Moment hierarchy for the spin-1/2 Heisenberg model on the Shastry–Sutherland lattice with centred triangles, J = (1, 1, 1, 1)

Spins 1/2 sit on the infinite Shastry–Sutherland lattice with centred triangles. Its 2D cell has eight sites (A1 to A4, B1 to B4), and A2(0,−1) is A2 shifted by (0,−1) cells. Each cell's 22 bonds form four symmetry classes:
class 1, J₁ = 1: A1–A2, A1–A2(0,−1), A1–A3, A1–A3(1,0), A2–A4, A2–A4(1,0), A3–A4, A3–A4(0,−1) (making a connected net)
class 2, J₂ = 1: A1–A4, A2–A3(1,1) (making dimers)
class 3, J₃ = 1: A1–B3, A2–B1, A3–B2, A4–B4 (spokes, making dimers)
class 4, J₄ = 1: A1–B1, A1–B2, A2–B3(0,1), A2–B4(1,0), A3–B3(−1,0), A3–B4(0,−1), A4–B1, A4–B2 (spokes, making squares)
H = Σ J Sᵢ·Sⱼ counts each bond once, with ħ = 1. Bound the ground-state energy per site, e.

Bounds and proved ranges are rounded outwards (lower ends down, upper ends up), and a tiny safety margin can shift even round values. Gaps and percentages come from the printed numbers.

Let c₁, c₂, c₃, c₄ be the means of ⟨S·S⟩ over each class. Then e = c₁ + 0.25 c₂ + 0.5 c₃ + c₄. Squares give a first bound. Their four-spin terms cancel by S×S = iS, and an unbonded pair is given its extreme S·S.
Let S be A1's spin, and L₁ the sum over A2, A2(0,−1), A3, A3(1,0), L₂ the spin of A4, L₃ the spin of B3 and L₄ the sum over B1, B2. For U = −3.5 S − 0.4 L₁ − 0.3 L₂ − 0.5 L₃ − 0.5 L₄ + iS×(0.9 L₁ + 0.6 L₂ + L₃ + L₄) and V = 1.8 + S·(0.9 L₁ + 0.6 L₂ + L₃ + L₄),
  0 ≤ U†·U + V² = 12.4275 + 10.81 S·L₁ + 7.74 S·L₂ + 12.1 S·L₃ + 12.1 S·L₄ + 0.7675 L₁² + 1.05 L₁·L₂ + 1.75 L₁·L₃ + 1.75 L₁·L₄ + 0.36 L₂² + 1.2 L₂·L₃ + 1.2 L₂·L₄ + L₃² + 2L₃·L₄ + L₄².
On average S·L₁ = 4c₁, S·L₂ = c₂, S·L₃ = c₃, S·L₄ = 2c₄, L₁² ≤ 5.5 + 2c₂, L₁·L₂ ≤ 0.5 + 2c₁, L₁·L₃ ≤ 0.5 + 2c₄, L₁·L₄ ≤ 1.5 + 2c₃, L₂² = 0.75, L₂·L₃ ≤ 0.25, L₂·L₄ = 2c₄, L₃² = 0.75, L₃·L₄ ≤ 0.5 and L₄² ≤ 2, so 45.34 c₁ + 9.275 c₂ + 15.6 c₃ + 30.1 c₄ ≥ −24.99375.
Let S be B1's spin, and L₃ the spin of A2 and L₄ the sum over A1, A4. For U = −1.6 S − 0.5 L₃ − 0.4 L₄ + iS×(L₃ + 0.9 L₄) and V = 0.8 + S·(L₃ + 0.9 L₄),
  0 ≤ U†·U + V² = 2.56 + 4.4 S·L₃ + 4.07 S·L₄ + L₃² + 1.75 L₃·L₄ + 0.7675 L₄².
On average S·L₃ = c₃, S·L₄ = 2c₄, L₃² = 0.75, L₃·L₄ = 2c₁ and L₄² = 1.5 + 2c₂, so 3.5 c₁ + 1.535 c₂ + 4.4 c₃ + 8.14 c₄ ≥ −4.46125.
Multiplying by 0.01759 and 0.05779 and adding gives e ≥ −0.69746 + R, with the remainder R = 0.00021 c₁ − 0.00186 c₂ − 0.02868 c₃ + 0.00014 c₄ (rounded away from zero). Since c₁ ≥ −3/4, c₂ ≤ 1/4, c₃ ≤ 1/4 and c₄ ≥ −3/4, R ≥ −0.0079. So e ≥ −0.7054.

Any state bounds e from above. These repeat a unit along the given cell vectors, perhaps with commuting or disjoint gates on top, so that interval arithmetic can evaluate them on the infinite lattice.
optimized unit | repeated by | e ≤
eight unentangled spins | (1,0) (0,1) | −0.3125 + 10⁻⁶
eight spins with 22 commuting gates exp(−iθSᶻSᶻ), one a bond, in local axes | (1,0) (0,1) | −0.4523
one 16-site cluster | (1,1) (1,−1) | −0.4549
one 16-site cluster joined by three 4-site gates | (1,1) (1,−1) | −0.4771

The matrix ⟨P†Q⟩ over any list of operators is positive semidefinite in every state. A ground state averaged over symmetries keeps its energy, so entries can be equated under translations and 8 point operations, and many vanish or coincide by spin symmetries and time reversal. Optimizing over the remaining entries, or moments, is a semidefinite program, whose dual certificate is verified in interval arithmetic. Lists are centred on A1 and B1, with 1 included, and reach is the sum of an operator's sites' distances from the centre, in bonds. For example, with A1, A2, A4 as sites 0 to 2, the matrix's real part, summed over components, includes
P \ Q | S₀ | S₁ | S₂ | iS₀×S₁ | iS₀×S₂
S₀ | 3/4 | c₁ | c₂ | −c₁ | −c₂
S₁ | c₁ | 3/4 | c₁ | c₁ | 0
S₂ | c₂ | c₁ | 3/4 | 0 | c₂
iS₀×S₁ | −c₁ | c₁ | 0 | 3/8 − (1/2)c₁ | (1/2)c₁
iS₀×S₂ | −c₂ | 0 | c₂ | (1/2)c₁ | 3/8 − (1/2)c₂

rung | operators added (how many at each centre) | moments | e ≥ | relative gap to −0.4771 | uncertified c₁, c₂, c₃, c₄ | seconds
1 | Sᵢ to reach 1 (9+4) | 15 | −0.9376 | 97% | −0.75, 0.75, 0.75, −0.75 | <0.1
2 | Sᵢ to reach 2 (28+17) | 55 | −0.9376 | 97% | −0.75, 0.75, 0.75, −0.75 | <0.1
3 | Sᵢ·Sⱼ on bonds to reach 2 (17+6) | 89 | −0.6462 | 35% | −0.28, 0.25, 0.02, −0.44 | <0.1
4 | Sᵢ×Sⱼ on bonds to reach 3 (40+21) | 392 | −0.5376 | 13% | −0.19, 0.18, −0.07, −0.36 | 0.2
5 | rank-2 SᵢSⱼ on bonds to reach 2 (17+6) | 392 | −0.5374 | 13% | −0.20, 0.19, −0.06, −0.36 | 0.2
6 | products of spins two steps apart to reach 2 (114+39) | 1295 | −0.5260 | 10% | −0.19, 0.18, −0.04, −0.36 | 2
7 | three-spin products to reach 2 (112+12) | 1295 | −0.5111 | 7.1% | −0.20, 0.18, 0.04, −0.37 | 3
8 | Sᵢ·Sⱼ on bonds to reach 5 (105+70); Sᵢ×Sⱼ on bonds to reach 4 (64+36); rank-2 SᵢSⱼ on bonds to reach 4 (64+36); three-spin products to reach 3 (232+76) | 4242 | −0.5068 | 6.2% | −0.20, 0.20, 0.07, −0.39 | 33
Rank 2 is the symmetric traceless part of the tensor product, and pairs two steps apart get all three products. Three-spin products live on connected triples, as Sᵢ(Sⱼ·Sₖ) and Sᵢ·(Sⱼ×Sₖ). The levels of a bond require −c₂ ≥ −0.25, but rungs 1 and 2 have −0.75 and −0.75. Rung 3 has −0.25.

Starting from rung 7's −0.5111, each group of operators is either dropped or extended by one shell, and the extensions' gains were used to choose rung 8:
operators | e ≥ if dropped | next reach (how many) | moments | e ≥ if extended
Sᵢ | −0.5178 | 3 (57+41) | 2197 | −0.5109
Sᵢ·Sⱼ on bonds | −0.5111 | 3 (40+21) | 1530 | −0.5109
Sᵢ×Sⱼ on bonds | −0.5181 | 4 (64+36) | 1996 | −0.5109
rank-2 SᵢSⱼ on bonds | −0.5111 | 3 (40+21) | 1530 | −0.5111
products of spins two steps apart | −0.5141 | not run | – | –
three-spin products | −0.5260 | 3 (232+76) | 2591 | −0.5077
Dropping three-spin products costs most, 0.0149 or 44% of that rung's gap. Of the extensions that were run, that of three-spin products gains most, 0.0034 or 10% of that rung's gap. Adding Sᵢ·Sⱼ on bonds gained 0.2914 at first, but none of that is lost by dropping them now.

Rung 8 raises the −0.7054 worked out above to −0.5068, with a separate certificate that isn't printed. So −0.5068 ≤ e ≤ −0.4771, which is 0.1646 to 0.1943 below the unentangled state's −0.3125. Diagonalizing 16 sites with periods (1,1) (1,−1) gives an uncertified −0.4991. Minimizing and maximizing a mean under rung 7 and e ≤ −0.4771 bounds it too.
symmetry-averaged mean | rung 8, uncertified | best trial state | proved range
c₁ | −0.202 | −0.193 | −0.314 to −0.029
c₂ | 0.201 | 0.227 | ≥ −0.199
c₃ | 0.067 | 0.134 | not run
c₄ | −0.389 | −0.408 | −0.486 to −0.145
S·S on A1–B4(1,−1) (2 steps) | 0.183 | not run | ≥ −0.132
S·S on A1–B1(0,−1) (2 steps) | −0.054 | not run | −0.281 to 0.203
S·S on A1–B1(1,0) (3 steps) | −0.117 | not run | ≥ −0.378
S·S on A1–B1(−1,0) (3 steps) | −0.104 | not run | not run
S·S on A1–B3(1,1) (4 steps) | 0.122 | not run | not run

At other values of the spin S, rung 7 and a state with commuting gates, its repeating unit and angles chosen afresh for each row, give these bounds, beside the rung's uncertified means, all divided by S²:
S | e/S² ≥ | e/S² ≤ | relative gap | c₁ | c₂ | c₃ | c₄ | S·S on A1–B4(1,−1)
1 | −1.6410 | −1.5121 | 8.5% | −0.88 | 0.89 | 0.35 | −1.16 | 0.77
3/2 | −1.5032 | −1.4210 | 5.8% | −0.91 | 0.93 | 0.54 | −1.09 | 0.85
2 | −1.4371 | −1.3768 | 4.4% | −0.93 | 0.95 | 0.64 | −1.06 | 0.89
5/2 | −1.3983 | −1.3508 | 3.5% | −0.94 | 0.96 | 0.70 | −1.05 | 0.91
3 | −1.3729 | −1.3336 | 2.9% | −0.95 | 0.97 | 0.74 | −1.04 | 0.92